Is there a complete gap above band 1 of an oblique lattice with plane group p1?

An atom in the infinite continuum has H = −∇² + V with

V = 1.5 sin x − 0.6 sin y + 0.5 sin(x − y).

The coordinates are the phases bᵢ·r of the cell's reciprocal basis, so ∇² = ∂x² + 0.5∂x∂y + 1.5∂y², with energies in units of ħ²b₁²/2m. Reciprocal vectors G = (h, j) have integer entries, and |G|² = h² + 0.5hj + 1.5j². Bound Δ = min E₂(k) − max E₁(k), over the whole Brillouin zone of the primitive cell. Γ is the point k = 0.

Bounds are rounded outwards (lower ones down, upper ones up), and squared distances are rounded up. Percentages and bounds on Δ come from the printed numbers, unless marked “before rounding” or “by slope”.

Term by term V ≥ −(1.5×1 + 0.6×1 + 0.5×1) = −2.6, and subdividing the cell proves V ≥ v = −2.33. Treated as separate oscillators (uncertified), the wells give Δ ≈ 1.5.

well at (in units of π) | per primitive cell | V | curvatures κ | quanta √(2κ) | lowest level
(1.57, 0.31) | 1 | −2.32 | 1.18, 1.76 | 1.54, 1.88 | −0.61

Symmetry and time reversal leave 1/2 of the zone, a polygon with corners (3/23, −12/23), (−3/23, 12/23), (14/23, −10/23), (9/23, 10/23) and (9/23, −13/23), where |k|² ≤ 12/23. Plane waves up to a cutoff give upper bounds. On the rest H(k) ≥ d(G) = (|G| − |k|max)² − 2.33. If every d exceeds 0.7, subtracting Σ V|G⟩⟨G|V/(d − 0.7) over them (Schur) gives a lower matrix, whose levels below 0.7 are lower bounds at every k. Where a coarse search puts the edges, the two matrices give:

G² up to | waves | least d | E₁ at (1/2, −1/2) | E₂ at (0, 1/2)
4.5 | 13 | (√6 − 0.722)² − 2.33 ≈ 0.65 | ≤ −0.732, no lower bound | ≤ −0.026, no lower bound
9 | 27 | (√12 − 0.722)² − 2.33 ≈ 5.2 | [−0.7614, −0.7599] | [−0.05949, −0.05868]
18 | 51 | (√19.5 − 0.722)² − 2.33 ≈ 11.3 | [−0.760726, −0.760724] | [−0.059113, −0.059111]

With 51 waves, the symmetry points and corners show that Δ ≤ −0.059 + 0.761 = 0.702:

k | levels for V = 0 | E₁ | E₂
Γ | 0, 1 (×2) | [−0.890, −0.889] | [0.568, 0.569]
(1/2, 0) | 1/4 (×2) | [−0.879, −0.878] | [0.424, 0.425]
(0, 1/2) | 3/8 (×2) | [−0.768, −0.767] | [−0.060, −0.059]
(1/2, −1/2) | 1/2 (×2) | [−0.761, −0.760] | [−0.046, −0.045]
(3/23, −12/23) | 9/23 (×2) | [−0.767, −0.766] | [−0.056, −0.055]
(14/23, −10/23) | 12/23 (×3) | [−0.768, −0.767] | [−0.032, −0.031]

In between, use that H(k) − |k|² is affine in k. Cut the domain into six cells and freeze the lowest state of each centre. Its energy is at least E₁ and convex in k, so the corners prove E₁ ≤ −0.588:

corners | top Ritz value there
(0, 0), (−3/23, 12/23), (9/23, 10/23) | −0.758, −0.649, −0.628
(3/23, −12/23), (0, 0), (6/23, −1/23) | −0.588, −0.860, −0.842
(3/23, −12/23), (14/23, −10/23), (6/23, −1/23) | −0.623, −0.678, −0.788
(3/23, −12/23), (14/23, −10/23), (9/23, −13/23) | −0.702, −0.687, −0.757
(6/23, −1/23), (0, 0), (9/23, 10/23) | −0.865, −0.820, −0.596
(6/23, −1/23), (14/23, −10/23), (9/23, 10/23) | −0.852, −0.605, −0.592

For E₂, cut the domain afresh, and in each cell add to the lower matrix a large multiple of the projector on the centre's lowest state. That has rank one, so the least eigenvalue μ is still at most E₂. For any point c, μ − |k − c|² is concave in k, so its least value at the corners bounds the whole cell. With rounded entries this gives E₂ ≥ −0.440:

corners | μ there | c | squared distance to c | least difference
(0, 0), (−3/23, 12/23), (9/23, 10/23) | 0.497, −0.142, −0.064 | (0.05, 0.49) | 0.375, 0.032, 0.112 | −0.176
(3/23, −12/23), (0, 0), (6/23, −1/23) | −0.220, 0.566, 0.461 | (3/23, −12/23) | 0, 0.392, 0.392 | −0.220
(3/23, −12/23), (14/23, −10/23), (6/23, −1/23) | −0.143, −0.054, 0.461 | (0.29, −0.49) | 0.030, 0.115, 0.294 | −0.173
(3/23, −12/23), (14/23, −10/23), (9/23, −13/23) | −0.058, −0.047, −0.042 | (0.36, −0.48) | 0.061, 0.071, 0.011 | −0.119
(6/23, −1/23), (0, 0), (9/23, 10/23) | 0.485, 0.515, −0.135 | (9/23, 10/23) | 0.392, 0.522, 0 | −0.135
(6/23, −1/23), (14/23, −10/23), (9/23, 10/23) | 0.462, −0.159, −0.168 | (0.5, 0) | 0.066, 0.272, 0.272 | −0.440

Conversely, E₁ ≥ −0.7607253 at (1/2, −1/2) and E₂ ≤ −0.0591111 at (0, 1/2), so Δ ≤ 0.7016142. The slack is the distance to that, as a share of its size. Now bisect the worst cell repeatedly, each half keeping its parent's bound if that is better. Here the corner values and distances aren't rounded. For comparison, the last column uses only that √(E + 2.33) has slope at most 1 in k, with at least as many cells.

cells | max E₁ ≤ | min E₂ ≥ | Δ ≥ | slack | time | Δ ≥, by slope
3 + 3 | −0.372 | −0.671 | −0.299 | 143% | 24 ms | −3.427
6 + 6 | −0.588 | −0.435 | 0.153 | 78% | 61 ms | −1.813
24 + 24 | −0.705 | −0.098 | 0.607 | 13% | 0.3 s | −0.388
100 + 100 | −0.7587 | −0.0593 | 0.6994 | 0.32% | 1.0 s | 0.292
400 + 400 | −0.7607242 | −0.0591122 | 0.7016120 | 0.00031% | 4.0 s | 0.544

So 0.7016120 ≤ Δ ≤ 0.7016142, and the gap is complete. Before rounding, the cutoff's uncertainty in the two levels behind the upper bound makes up nearly all of this interval. Discarding the cells whose bounds rule them out puts the maximum within 0.011 of (1/2, −1/2) and the minimum within 0.011 of (0, 1/2), up to symmetry, so the gap is indirect. The oscillator estimate is about 2.1 times the gap.

The same proof at other depths gives:

V scaled by | max E₁ | min E₂ | Δ
0.25 | [0.292, 0.293] | [0.375, 0.377] | [0.082, 0.085]
0.5 | [−0.027, −0.025] | [0.278, 0.279] | [0.303, 0.306]
0.75 | [−0.383, −0.379] | [0.126, 0.127] | [0.505, 0.510]
1 | [−0.7607253, −0.7607242] | [−0.0591122, −0.0591111] | [0.7016120, 0.7016142]